H₆⁵⁺ as a chain of three pairs: a lower bound from the local energy, built term by term

An electron moves around these fixed nuclei, with positions (x, y, z) in bohr:
  1: charge 1 at (0, 0, −2.9)
  2: charge 1 at (0, 0, −1.9)
  3: charge 1 at (0, 0, −0.5)
  4: charge 1 at (0, 0, 0.5)
  5: charge 1 at (0, 0, 1.9)
  6: charge 1 at (0, 0, 2.9)
E is the ground-state energy. In atomic units, without the constant repulsion between the nuclei, H = −∇²/2 + V, where V is the sum over the nuclei of −(charge)/(distance from the nucleus). Write Δ for ∇².
A variational calculation with many Gaussians gives E ≈ −3.3011 (computed). The task is to prove a lower bound without a basis set.

Terms that are alike share a coefficient, and are written as sums:
  Σ is over all the nuclei
  Σ_A is over nuclei 1 and 6
  Σ_B is over nuclei 2 and 5
  Σ_C is over nuclei 3 and 4
  Σ_K is over the pairs (1, 2) and (6, 5), 1.0 apart
  Σ_L is over the pair (3, 4), 1.0 apart
  Σ_M is over the pairs (2, 3) and (5, 4), 1.4 apart
Inside a sum, a is the electron's distance from the first nucleus and b from the second. So |∇a| = 1 and Δa = 2/a, and c = ∇a·∇b is the cosine of the angle between the directions to the two nuclei. Also r² = x² + y² + z².

The local energy of φ = exp(−S) is
  W = Hφ/φ = V + ΔS/2 − |∇S|²/2.
For any state ψ, integration by parts gives ⟨ψ|H − W|ψ⟩ = ∫|∇ψ − ψ∇φ/φ|²/2 ≥ 0, so E ≥ inf W (Barta's inequality). Here S must be finite inside the region. It may have cusps, but no kink across a surface, which would add a delta function to W. W is concave in the coefficients of S, so optimizing them is a convex problem with one constraint for each configuration, and only a few constraints are active. Adding a multiple of f to S changes W at the rate Δf/2 − ∇S·∇f. It can raise the best bound by at most its coefficient times the sum of these rates, weighted by the active constraints' Lagrange multipliers. Limits are for ε → 0⁺. Where W diverges, the constraint is that its leading coefficient is not negative, and the rates are those of that coefficient. The rates use the printed coefficients. Multipliers and optimized values are only computed. The multipliers add up to 1, apart from those where W diverges, and negligible ones are left out. “Proved” means that W ≥ the bound was verified for all configurations by interval arithmetic on boxes, with 1/r as a coordinate far away, and with each pole bounded through its coefficient. Proved bounds are rounded down, and the gaps and their percentages come from the bounds and E as printed.

Start with S = α Σ_A(a) + β Σ_B(a) + γ Σ_C(a), a product of orbitals on all the nuclei. W's poles at the nuclei must not be negative, so α ≥ 1, β ≥ 1 and γ ≥ 1. But far away all the ∇a are parallel, so |∇S|² tends to at least 36, and the best bound is only −18. S needs each cusp only near its own nucleus.

Each new term comes from a scan of simple ones, with additive constants sized from the variational calculation. Every candidate in turn is added, with all the coefficients roughly optimized, and one is picked by how close its bound comes to the computed E, with a penalty for a long formula. The other candidates shown are sampled afterwards, favouring those that gain, but leaving out any that beat it or nearly tie. Pairs of the candidates shown are tried too, though some may be skipped. A pair is kept only if it looks clearly better than those tried that include the term picked and have no tiny coefficient. The search also tries dropping a term that it added earlier, or changing any additive constant in it. These tries are reported only when they are adopted.

Round 1. About 190 candidates are tried for a term δf, including these:
  f = Σ_M(ln(a² + b²)), Δf = Σ_M(12/(a² + b²) − 4a²/(a² + b²)² − 4b²/(a² + b²)² − 8abc/(a² + b²)²).
  f = 1/Σ(a), for which, with m for the sum, ∇m = Σ((1)∇a), Δm = Σ(2/a) and Δf = 2|∇m|²/m³ − Δm/m².
  f = Σ_C(a²/(3 + a)), Δf = Σ_C(6/(3 + a) − 6a/(3 + a)² + 2a²/(3 + a)³).
  f = Σ_C(ln(3 + a²)), Δf = Σ_C(6/(3 + a²) − 4a²/(3 + a²)²).
  f = Σ_K(b/(0.3 + a)), Δf = Σ_K(2/(b(0.3 + a)) − 2b/(a(0.3 + a)²) − 2c/(0.3 + a)² + 2b/(0.3 + a)³).
  f = ln(Σ_A(exp(−a)) + Σ_B(exp(−a)) + 2 Σ_C(exp(−a))).
With all the coefficients optimized again:
  f | best δ | bound
  Σ_M(ln(a² + b²)) | no gain (meaning under about 1% of what is left to gain)
  1/Σ(a) | −230 | −5.89
  Σ_C(a²/(3 + a)) | −2.8 | −3.87
  Σ_C(ln(3 + a²)) | no gain
  Σ_K(b/(0.3 + a)) | −0.35 | −11.38
  ln(Σ_A(exp(−a)) + Σ_B(exp(−a)) + 2 Σ_C(exp(−a))) | −1.7 | −3.37
Keep ln(Σ_A(exp(−a)) + Σ_B(exp(−a)) + 2 Σ_C(exp(−a))), so that S = α Σ_A(a) + β Σ_B(a) + γ Σ_C(a) + δ ln(Σ_A(exp(−a)) + Σ_B(exp(−a)) + 2 Σ_C(exp(−a))).
With δ = −1.72, γ = −0.02, β = 0.2 and α = 0.09, E ≥ −3.377 is proved, which leaves a gap of 0.076 to the computed E.
At the optimum, the active constraints are:
  (1) (0.58, 0, 0), 0.77 from nuclei 3 and 4: multiplier 0.72
  (2) (0.37, 0, 2.02), 0.39 from nucleus 5: multiplier 0.19
  (3) (0, 0, 3.5), 0.60 from nucleus 6: multiplier 0.09

Round 2. About 160 candidates are tried for a term ηf, including these:
  f = Σ_M(ln(a + b)), Δf = Σ_M(2/(a(a + b)) + 2/(b(a + b)) − 2(1 + c)/(a + b)²).
  f = Σ_M(1/(a + b)), Δf = Σ_M(−2/(a(a + b)²) − 2/(b(a + b)²) + 4(1 + c)/(a + b)³).
  f = Σ_L(1/(1 + ab)), Δf = Σ_L(−2a/(b(1 + ab)²) − 2b/(a(1 + ab)²) − 2c/(1 + ab)² + 2a²/(1 + ab)³ + 2b²/(1 + ab)³ + 4abc/(1 + ab)³).
  f = Σ_L(1/(a + b)), Δf = Σ_L(−2/(a(a + b)²) − 2/(b(a + b)²) + 4(1 + c)/(a + b)³).
  f = ln(Σ_A(exp(−1.2a)) + Σ_B(exp(−1.2a)) + 0.5 Σ_C(exp(−1.2a))).
  f = Σ_M((a − b)²), Δf = Σ_M(12 − 4a/b − 4b/a − 4c).
One more from the sample is left out, because its weighted sum of rates is unreliable.
With all the coefficients optimized again:
  f | rates at (1), (2), (3) | weighted sum | best η | bound
  Σ_M(ln(a + b)) | −0.15, −0.13, −1.3 | −0.25 | −0.17 | −3.338
  Σ_M(1/(a + b)) | 0.23, 0.21, 0.26 | 0.23 | 0.14 | −3.342
  Σ_L(1/(1 + ab)) | 0.075, 0.16, 0.098 | 0.093 | 0.18 | −3.363
  Σ_L(1/(a + b)) | 0.35, 0.10, 0.092 | 0.28 | 0.016 | −3.370
  ln(Σ_A(exp(−1.2a)) + Σ_B(exp(−1.2a)) + 0.5 Σ_C(exp(−1.2a))) | 0.18, −0.90, 1.0 | 0.049 | 0.079 | −3.372
  Σ_M((a − b)²) | −0.39, −2.9, −1.0 | −0.92 | −0.015 | −3.364
Keep Σ_M(ln(a + b)), so that S = α Σ_A(a) + β Σ_B(a) + γ Σ_C(a) + δ ln(Σ_A(exp(−a)) + Σ_B(exp(−a)) + 2 Σ_C(exp(−a))) + η Σ_M(ln(a + b)).
With η = −0.17, δ = −1.9, γ = −0.004, β = 0.25 and α = −0.007, E ≥ −3.34 is proved, which leaves a gap of 0.039.
At the optimum, the active constraints are:
  (1) (0.58, 0, 0), 0.77 from nuclei 3 and 4: multiplier 0.52
  (2) (0.52, 0, 1.99), 0.53 from nucleus 5: multiplier 0.26
  (3) (0, 0, 0.9), 0.40 from nucleus 4: multiplier 0.13
  (4) (0, 0, 3.8), 0.90 from nucleus 6: multiplier 0.09

Round 3. About 160 candidates are tried for a term ζf, including these:
  f = z²/√(3 + r²), Δf = −7z²/((3 + r²)√(3 + r²)) + 3r²z²/((3 + r²)²√(3 + r²)) + 2/√(3 + r²).
  f = ln(Σ_A(exp(−0.8a)) + 1.5 Σ_B(exp(−0.8a)) + Σ_C(exp(−0.8a))).
  f = 1/(3 + r²), Δf = 8r²/(3 + r²)³ − 6/(3 + r²)².
  f = ln(Σ(1/(0.5 + a)⁴)), for which, with m for the sum, ∇m = Σ((−4/(0.5 + a)⁵)∇a), Δm = Σ(20/(0.5 + a)⁶ − 8/(a(0.5 + a)⁵)) and Δf = Δm/m − |∇m|²/m².
  f = Σ_M((a − b)²/(a + b)²), Δf = Σ_M(4(a − b)/(a(a + b)²) − 4(a − b)/(b(a + b)²) + 4(1 − c)/(a + b)² − 4(a − b)²/(a(a + b)³) − 4(a − b)²/(b(a + b)³) + 12(1 + c)(a − b)²/(a + b)⁴).
Two more from the sample are left out, because their weighted sums of rates are unreliable.
With all the coefficients optimized again:
  f | rates at (1), (2), (3), (4) | weighted sum | best ζ | bound
  z²/√(3 + r²) | 0.55, −0.66, −0.68, −2.6 | −0.21 | −0.032 | −3.335
  ln(Σ_A(exp(−0.8a)) + 1.5 Σ_B(exp(−0.8a)) + Σ_C(exp(−0.8a))) | 0.031, −0.11, −0.63, 1.2 | 0.014 | no gain
  1/(3 + r²) | −0.099, 0.058, −0.021, 0.058 | −0.034 | −0.31 | −3.330
  ln(Σ(1/(0.5 + a)⁴)) | 2.4, 1.1, −1.2, 4.3 | 1.8 | 0.0081 | −3.329
  Σ_M((a − b)²/(a + b)²) | 0.40, 0.31, 1.5, 0.13 | 0.50 | 0.016 | −3.333
Keep ln(Σ(1/(0.5 + a)⁴)), so that S = α Σ_A(a) + β Σ_B(a) + γ Σ_C(a) + δ ln(Σ_A(exp(−a)) + Σ_B(exp(−a)) + 2 Σ_C(exp(−a))) + η Σ_M(ln(a + b)) + ζ ln(Σ(1/(0.5 + a)⁴)).
With ζ = 0.008, η = −0.15, δ = −1.906, γ = −0.015, β = 0.254 and α = −0.001, E ≥ −3.33 is proved, which leaves a gap of 0.029.
At the optimum, the active constraints are:
  (1) (0.77, 0, 0), 0.92 from nuclei 3 and 4: multiplier 0.644
  (2) (0.57, 0, 1.98), 0.58 from nucleus 5: multiplier 0.2
  (3) (0, 0, 0.7), 0.20 from nucleus 4: multiplier 0.12
  (4) (0, 0, 3.8), 0.90 from nucleus 6: multiplier 0.03
  (5) (0, 0, 1.79), 0.11 from nucleus 5: multiplier 0.006

Round 4. About 150 candidates are tried for a term κf, including these:
  f = Σ_A(ln(0.3 + a²)), Δf = Σ_A(6/(0.3 + a²) − 4a²/(0.3 + a²)²).
  f = Σ_M(ln(1 + (a − b)²)), Δf = Σ_M(4(a − b)/(a(1 + (a − b)²)) − 4(a − b)/(b(1 + (a − b)²)) + 4(1 − c)/(1 + (a − b)²) + 8(a − b)²(c − 1)/(1 + (a − b)²)²).
  f = Σ_M(1/(a + b)).
  f = Σ_M((a − b)²/(a + b)²).
One more from the sample is left out, because its weighted sum of rates is unreliable.
With all the coefficients optimized again:
  f | rates at (1), (2), (3), (4), (5) | weighted sum | best κ | bound
  Σ_A(ln(0.3 + a²)) | −0.25, 0.41, 0.67, −2.9, 0.50 | −0.083 | −0.049 | −3.3272
  Σ_M(ln(1 + (a − b)²)) | 0.10, −0.78, −2.2, −0.27, −7.8 | −0.41 | −0.025 | −3.3207
  Σ_M(1/(a + b)) | 0.32, 0.34, −2.8, 0.21, −5.1 | −0.086 | −0.13 | −3.3234
  Σ_M((a − b)²/(a + b)²) | 0.51, 0.35, −3.9, 0.13, −17 | −0.17 | −0.012 | −3.3277
Keep Σ_M(ln(1 + (a − b)²)), so that S = α Σ_A(a) + β Σ_B(a) + γ Σ_C(a) + δ ln(Σ_A(exp(−a)) + Σ_B(exp(−a)) + 2 Σ_C(exp(−a))) + η Σ_M(ln(a + b)) + ζ ln(Σ(1/(0.5 + a)⁴)) + κ Σ_M(ln(1 + (a − b)²)).
With κ = −0.025, ζ = 0.008, η = −0.11, δ = −1.795, γ = −0.0048, β = 0.253 and α = 0.017, E ≥ −3.3212 is proved, which leaves a gap of 0.020.
At the optimum, the active constraints are:
  (1) (0.73, 0, 0.36), 0.74 from nucleus 4: multiplier 0.73
  (2) (0.5, 0, 2), 0.51 from nucleus 5: multiplier 0.09
  (3) (0, 0, 1), 0.50 from nucleus 4: multiplier 0.08
  (4) (0, 0, 0.7), 0.20 from nucleus 4: multiplier 0.06
  (5) (0, 0, 3.5), 0.60 from nucleus 6: multiplier 0.04
  (6) (ε, 0, 0.5), on nucleus 4: εW → γ − 0.626δ + 0.714η − 7.85ζ − 0.946κ − 1 (to three digits), multiplier 0.15

Round 5. About 140 candidates are tried for a term νf, including these:
  f = 1/Σ(a).
  f = Σ_L(ab/(0.3 + a + b)), Δf = Σ_L(2a/(b(0.3 + a + b)) + 2b/(a(0.3 + a + b)) + 2c/(0.3 + a + b) − 2a(2 + c)/(0.3 + a + b)² − 2b(2 + c)/(0.3 + a + b)² + 4ab(1 + c)/(0.3 + a + b)³).
  f = ln(Σ_A(exp(−2a)) + 2 Σ_B(exp(−2a)) + Σ_C(exp(−2a))).
One more from the sample is left out, because its weighted sum of rates is unreliable.
With all the coefficients optimized again:
  f | rates at (1), (2), (3), (4), (5), (6) | weighted sum | best ν | bound
  1/Σ(a) | 0.0074, 0.0068, −0.021, −0.042, 0.027, −0.0089 | 0.0016 | 4.9 | −3.3154
  Σ_L(ab/(0.3 + a + b)) | −0.17, −0.21, 0.48, 2.2, −0.98, 0.77 | 0.10 | 0.057 | −3.3164
  ln(Σ_A(exp(−2a)) + 2 Σ_B(exp(−2a)) + Σ_C(exp(−2a))) | 0.91, −0.70, −0.82, −4.7, 1.6, −1.6 | 0.078 | 0.030 | −3.3185
Keep 1/Σ(a), so that S = α Σ_A(a) + β Σ_B(a) + γ Σ_C(a) + δ ln(Σ_A(exp(−a)) + Σ_B(exp(−a)) + 2 Σ_C(exp(−a))) + η Σ_M(ln(a + b)) + ζ ln(Σ(1/(0.5 + a)⁴)) + κ Σ_M(ln(1 + (a − b)²)) + ν/Σ(a).
With ν = 5, κ = −0.026, ζ = 0.016, η = −0.095, δ = −1.925, γ = 0.0095, β = 0.269 and α = −0.034, E ≥ −3.3159 is proved, which leaves a gap of 0.015.

In all, S = −0.034 Σ_A(a) + 0.269 Σ_B(a) + 0.0095 Σ_C(a) − 1.925 ln(Σ_A(exp(−a)) + Σ_B(exp(−a)) + 2 Σ_C(exp(−a))) − 0.095 Σ_M(ln(a + b)) + 0.016 ln(Σ(1/(0.5 + a)⁴)) − 0.026 Σ_M(ln(1 + (a − b)²)) + 5/Σ(a)
gives E ≥ −3.3159. The gap is 0.45% of the binding energy, −E.